Whole electrons as constraints: nitrogen trifluoride (NF₃) as the N–F1 bond stretches, (6e, 6o)

The model geometry is C3v, with these bond lengths in Å: each N–F 1.35. Angle: F1–N–F2 102°. From there N–F1 is set to r = 1.35, 2, 2.3 and 2.7 Å, the pieces moving rigidly. At each point H is the Coulomb Hamiltonian of 6 electrons in the 6 active orbitals of a ¹A′ CASSCF/def2-SVP solution, with 14 inner orbitals (9 a′, 5 a″) kept full. This finite model is defined by its integrals in double precision, and its lower bounds say nothing about the continuum.

The active orbitals are rotated to diagonalize their Löwdin population on one side of the bond, A (F1), assigned to A if that exceeds ½, and made natural within each side. At 2.7 Å, A has orbital 1 of these (Cs labels):
1 (a′): F1 2p
2 (a″): σ(N–F2, N–F3); F2/F3 2p 68%, N 2p 30%
3 (a′): σ(N–F2, N–F3); F2/F3 2p 59%, N 2p 38%
4 (a′): N 2p
5 (a′): σ*(N–F2, N–F3); N 2p 39%, F2/F3 2p 35%
6 (a″): σ*(N–F2, N–F3); N 2p 59%, F2/F3 2p 28%

E(r) is H's lowest singlet eigenvalue, in millihartree (mEh) from −352.357 hartree, and the stretching energy is E(2.7 Å) − E(1.35 Å). Do the density-matrix lower bounds share out fractions of an electron, and what does it buy to forbid that?

Energy bounds are rounded outwards (lower ones down, upper ones up). The gaps and percentages that follow come from the printed numbers.

⟨H⟩ is linear in the one- and two-electron density matrices (the moments), so its minimum under conditions that every state obeys is a lower bound, here certified in interval arithmetic. The minimizing moments are called the optimum. With annihilators a, occupations n = a†a and their total N, ⟨B†B⟩ ≥ 0 for any linear combination B of monomials aa (D), a†a† (Q) or a†a (G). For aaa (T1) or a†aa (T2), the three-electron terms cancel in ⟨B†B + BB†⟩ ≥ 0. The moments are spin-invariant, and obey the sum rules ⟨X(N − 6)⟩ = ⟨XS_z⟩ = 0 for X = 1 or a†a.

A count K, meaning a sum of occupations with integer coefficients, has integer eigenvalues, so ⟨(K − j)(K − j − 1)⟩ ≥ 0 for every whole j. This cut is linear in the moments. It says that if ⟨K⟩ has the fractional part f, then K's variance is at least f(1 − f), where G only asks for 0.

Full CI gives a numerically exact trial state Ψ, and a stretching energy of 63.268 mEh. Each lower bound below is followed by its gap to the trial energy, as a share of that. N_A counts the active electrons on A, and is listed by its mean and variance (rounded and uncertified).
r | E ≤ | N_A in Ψ | E ≥ by DQG | its N_A | E ≥ by DQG+T1+T2 | its N_A
1.35 Å | −0.059 | 1.222, 0.350 | −4.87 (7.6%) | 1.221, 0.348 | −0.206 (0.23%) | 1.222, 0.350
2 Å | 49.016 | 1.078, 0.114 | 42.71 (10%) | 1.078, 0.113 | 48.783 (0.37%) | 1.078, 0.114
2.3 Å | 59.000 | 1.025, 0.041 | 52.93 (9.6%) | 1.027, 0.043 | 58.848 (0.24%) | 1.026, 0.042
2.7 Å | 63.209 | 1.005, 0.009 | 57.56 (8.9%) | 1.006, 0.010 | 63.118 (0.14%) | 1.005, 0.009
At 2.7 Å neither optimum clearly breaks the cut for N_A, but other counts can still be too sharp.

At 2.7 Å, Ψ has the leading weights |122100⟩ 0.950, |111111⟩ 0.017, |120120⟩ 0.0082, |222000⟩ 0.0063 (digits are occupations), and the mean occupations 1.00, 1.96, 1.96, 1.00, 0.05, 0.04. The DQG optimum has 1.01, 1.96, 1.95, 0.99, 0.05, 0.04. A search over coefficients 0 and ±1 now adds, at first one at a time, cuts that are violated by over 0.001 (n with no arrow counts both spins). Each line describes the optimum under the cuts above it, only the first few are shown, and a sum marked ≈ was taken before rounding. From DQG, each line's cut is the best of up to six tried.

From DQG, where E ≥ 57.56:
K = n₁ + n₄ − n₅↑ has the mean 1.9769 and the variance 0.0183, below 0.9769×0.0231 = 0.0226 (in Ψ, 1.9776 and 0.0225). Imposing ⟨(K − 1)(K − 2)⟩ ≥ 0 gives E ≥ 57.71, with 2.7% of the gap closed.
K = n₁ + n₄ + n₆↑ has the mean 2.0211 and the variance 0.0170, below 0.0211×0.9789 = 0.0207 (in Ψ, 2.0182 and 0.0179). Imposing ⟨(K − 2)(K − 3)⟩ ≥ 0 gives E ≥ 57.80, with 4.2% of the gap closed so far.
K = n₂↓ + n₅↓ + n₆↓ − n₁↓ − n₄↓ has the mean 0.0233 and the variance 0.0182, below 0.0233×0.9767 = 0.0228 (in Ψ, 0.0201 and 0.0257). Imposing ⟨K(K − 1)⟩ ≥ 0 gives E ≥ 57.88, with 5.7% of the gap closed so far.
K = n₁↑ + n₅↑ + n₆↑ − n₅↓ − n₆↓ has the mean 0.5032 and the variance 0.2459, below 0.5032×0.4968 = 0.2500 (in Ψ, 0.5025 and 0.2521). Imposing ⟨K(K − 1)⟩ ≥ 0 gives E ≥ 57.93, with 6.5% of the gap closed so far.
K = n₅↑ + n₆↑ − n₅↓ has the mean 0.0206 and the variance 0.0185, below 0.0206×0.9794 = 0.0202 (in Ψ, 0.0179 and 0.0201). Imposing ⟨K(K − 1)⟩ ≥ 0 gives E ≥ 57.96, with 7.1% of the gap closed so far.

At 2 Å, the orbitals are 1 [F1 2p, a′], 2 [σ(N–F2, N–F3), a″], 3 [σ(N–F2, N–F3), a′], 4 [N 2p, a′], 5 [σ*(N–F2, N–F3), a′] and 6 [σ*(N–F2, N–F3), a″], with the first on A. Ψ has the leading weights |122100⟩ 0.843, |222000⟩ 0.092, |022200⟩ 0.020, |111111⟩ 0.016, and the mean occupations 1.08, 1.96, 1.96, 0.92, 0.05, 0.04. The DQG optimum has 1.08, 1.96, 1.95, 0.92, 0.05, 0.04.

From DQG, where E ≥ 42.71:
K = n₂↑ + n₃↑ + n₅↓ has the mean 1.9778 and the variance 0.0184, below 0.9778×0.0222 = 0.0217 (in Ψ, 1.9808 and 0.0206). Imposing ⟨(K − 1)(K − 2)⟩ ≥ 0 gives E ≥ 42.81, with 1.6% of the gap closed.
K = n₁↑ + n₃↑ + n₄↑ has the mean 1.9759 and the variance 0.0197, below 0.9759×0.0241 = 0.0235 (in Ψ, 1.9794 and 0.0209). Imposing ⟨(K − 1)(K − 2)⟩ ≥ 0 gives E ≥ 43.00, with 4.6% of the gap closed so far.
K = n₁↑ + n₄↑ + n₆↑ has the mean 1.0219 and the variance 0.0202, below 0.0219×0.9781 = 0.0214 (in Ψ, 1.0192 and 0.0199). Imposing ⟨(K − 1)(K − 2)⟩ ≥ 0 gives E ≥ 43.04, with 5.2% of the gap closed so far.

The lower bounds after up to 15 such cuts each (at most 12 a round), with the share of each gap that the cut for N_A alone closes, and that all of them close (– if the search found none violated by over 0.001 at the start, or there was no gap):
r | DQG and cuts | N_A alone | all cuts | DQG+T1+T2 and cuts | N_A alone | all cuts
1.35 Å | −4.67 (7.3%) | – | 4.2% | −0.206 (0.23%) | – | –
2 Å | 43.04 (9.4%) | – | 5.2% | 48.783 (0.37%) | – | –
2.3 Å | 53.28 (9.0%) | – | 5.8% | 58.848 (0.24%) | – | –
2.7 Å | 57.96 (8.3%) | – | 7.1% | 63.118 (0.14%) | – | –

At 2.7 Å, DQG with cuts (3.6 s, the whole search included) is still looser than DQG+T1+T2 without (0.7 s). In this orbital space the stretching energy is at least 57.56 − (−0.059) = 57.619 mEh by DQG, and at least 63.118 − (−0.059) = 63.177 by DQG+T1+T2.